An off-centre donor in a parabolic well and a perpendicular magnetic field

The confinement has ω_z = 0.1, and B = 3 lies along z. In effective atomic units and without spin, H = ½(p + A)² + 0.005(z − 1)² − 1/r, with A = (−1.5y, 1.5x, 0). Enclose E, the lowest level with L_z = m = −2, in the 3D continuum.

Bounds, including intermediate ones, are rounded outwards (lower ones down, upper ones up). Gaps and percentages come from the printed numbers.

In this sector H = H₀ − 1/r with H₀ = ½p² + 1.125ρ² + 0.005z² − 0.01z − 2.995, where ρ² = x² + y². Its transverse frequency is 1.5. Its spectrum in the sector starts at E₀ = 3·1.5 + 0.5·0.1 − 3 = 1.55.

Dropping the harmonic terms leaves the Coulomb level n = 3, so E ≥ −1/18 − 3. By the diamagnetic inequality, 0.285(p + A)² − 1/r ≥ −0.5/0.57. The rest of H is at least 0.6777, so E ≥ −0.1995. The tangent 1.125ρ² ≥ 2.923 − 1.89875/ρ² turns |m| = 2 into 0.45 and n into 1.45, so dropping the well in z, E ≥ −0.3149. Giving 0.075p² to the attraction puts its level n = 3 at −(1/18)/0.15. Then H₀ − 0.075p² starts at 4.55·√0.85 − 3 ≥ 1.1948. Together, E ≥ 0.8244. From above, the trial function r² e^(−λr) with nℓ = 3d has ⟨H⟩ = 0.5λ² − (1/3)λ − 2.995 + 13.51/λ², and λ = 2.4 gives E ≤ 1.4305.

To prove E ≥ ε, show that H − ε has no negative eigenvalue. For a share t of the kinetic energy, write H − ε = [t(p² + λ²)/2 − 1/r] + W. The bracket is diagonal in the Sturmians, which are Coulomb functions with the common exponent λ and ⟨1/r⟩ = 1. Its entries are tλn − 1, with n = radial nodes + ℓ + 1, so only the first few are negative. If W ≥ 0, then W ≥ WP(PWP)⁻¹PW for any projector P (Aronszajn), and with P on a few Sturmians that leaves a finite matrix. For one function φ, with w = ⟨s, Wφ⟩ on each Sturmian s, the determinant changes sign, so that one negative eigenvalue is lifted, if ⟨φ, Wφ⟩ + Σw²/(tλn − 1) < 0. Sturmians left out of a table have w = 0.

Take t = 0.123, λ = 2.5 and ε = 0.871. Then H₀ − 0.0615p² starts at 4.55·√0.877 − 3 ≥ 1.2609. That is at least ε + tλ²/2 = 1.255375, so W ≥ 0. For the single Sturmian φ with nℓ = 3d,
  Wφ = [6.5775/r − 6.991 + 1.125ρ² + 0.005z² − 0.01z]φ.
The table has each operator's element between s and φ at λ = 1. By scaling, w is their sum with the weights −6.991/2.5 = −2.7964, 1.125/2.5³ = 0.072, 0.005/2.5³ = 0.00032 and −0.01/2.5² = −0.0016, plus 6.5775 for s = φ.
s (nℓ) | overlap | ρ² | z² | z | w | tλn − 1 | w²/(tλn − 1)
3d | 3 | 36 | 6 | 0 | 0.7822 | −0.0775 | −7.895
4d | −√6/2 | −18√6 | −3√6 | 0 | 0.2480 | 0.23 | 0.2674
4f | 0 | 0 | 0 | 2√6 | −0.007838 | 0.23 | 2.7e-4
5d | 0 | 36√21/7 | 6√21/7 | 0 | 1.698 | 0.5375 | 5.364
5f | 0 | 0 | 0 | −√3 | 0.002771 | 0.5375 | 1.4e-5
5g | 0 | −30√7/7 | 30√7/7 | 0 | −0.8128 | 0.5375 | 1.229
6d | 0 | −9√14/7 | −3√14/14 | 0 | −0.3466 | 0.845 | 0.1422
6g | 0 | 3√70/7 | −3√70/7 | 0 | 0.2570 | 0.845 | 0.07816
The last column and ⟨φ, Wφ⟩ = 0.7822 add up to −0.032 < 0. That lifts the bracket's only negative entry, so E ≥ 0.871.

Now P takes all Sturmians with n ≤ N. The upper bound is Rayleigh–Ritz's in the same shells, with its own λ, and both are checked in interval arithmetic.
N | functions | λ | t | lower | upper | gap/binding | seconds, given λ
3 | 1 | 2.6 | 0.118 | 0.874 | 1.44 | 0.95 | 0.03
4 | 3 | 3.5 | 0.078 | 0.891 | 1.24 | 0.59 | 0.02
5 | 6 | 2.8 | 0.102 | 0.911 | 1.050 | 0.23 | 0.03
7 | 15 | 4 | 0.0597 | 0.934 | 0.980 | 0.077 | 0.03
9 | 28 | 4 | 0.0584 | 0.9472 | 0.9620 | 0.025 | 0.03
12 | 55 | 3 | 0.0874 | 0.9533 | 0.9568 | 0.0059 | 0.05
16 | 105 | 4 | 0.0577 | 0.95437 | 0.95484 | 7.9e-4 | 0.09
22 | 210 | 4 | 0.05775 | 0.954587 | 0.9546065 | 3.3e-5 | 0.4
30 | 406 | 4 | 0.05775 | 0.95459727 | 0.95459762 | 5.9e-7 | 2
The binding energy obeys 0.59540238 ≤ E₀ − E ≤ 0.59540273, and relative gaps use its lower end. The earlier lower bounds fall short of the best upper one by 674% (free atom), 194% (diamagnetic inequality), 213% (tangent), 22% (shared kinetic energy) and 14% (one-function projection).

Keeping only the lowest angular momenta, at N = 22 and the same λ, with t searched afresh:
max ℓ | its weight in ψ at N = 30 (uncertified) | lower | upper
2 | 0.8223 | 0.900 | 1.15
3 | 5.4e-4 | 0.900 | 1.15
4 | 0.1364 | 0.937 | 1.007
5 | 3.2e-4 | 0.937 | 1.007
6 | 0.0304 | 0.9484 | 0.972

The best Ritz function's moments (uncertified), with the first trial's in brackets, are ⟨1/r⟩ ≈ 0.661 (0.800), ⟨ρ²⟩ ≈ 1.90 (2.08), ⟨z²⟩ ≈ 1.39 (0.347) and ⟨z⟩ ≈ 0.0773 (0).

Other levels, bounded the same way:
sector | level | lower | upper | level − E ≥ | ≤
m = 0 | 1 | 0.34294 | 0.34295 | −0.61166 | −0.61164
m = −1 | 1 | 0.80642 | 0.80643 | −0.14818 | −0.14816
m = −3 | 1 | 1.03458 | 1.03459 | 0.07998 | 0.08000

The sector's lowest level of H + gz is concave in g, and its slope is the mean ⟨z⟩. So the chords between lower bounds at ±g and E ≤ 0.95459762 enclose that mean.
g | lower at g | lower at −g | mean ≥ | ≤
0.003 | 0.95479419 | 0.95432983 | 0.065 | 0.090
0.0003 | 0.95462013 | 0.95457312 | 0.0750 | 0.0817
0.00003 | 0.95459956 | 0.95459433 | 0.064 | 0.110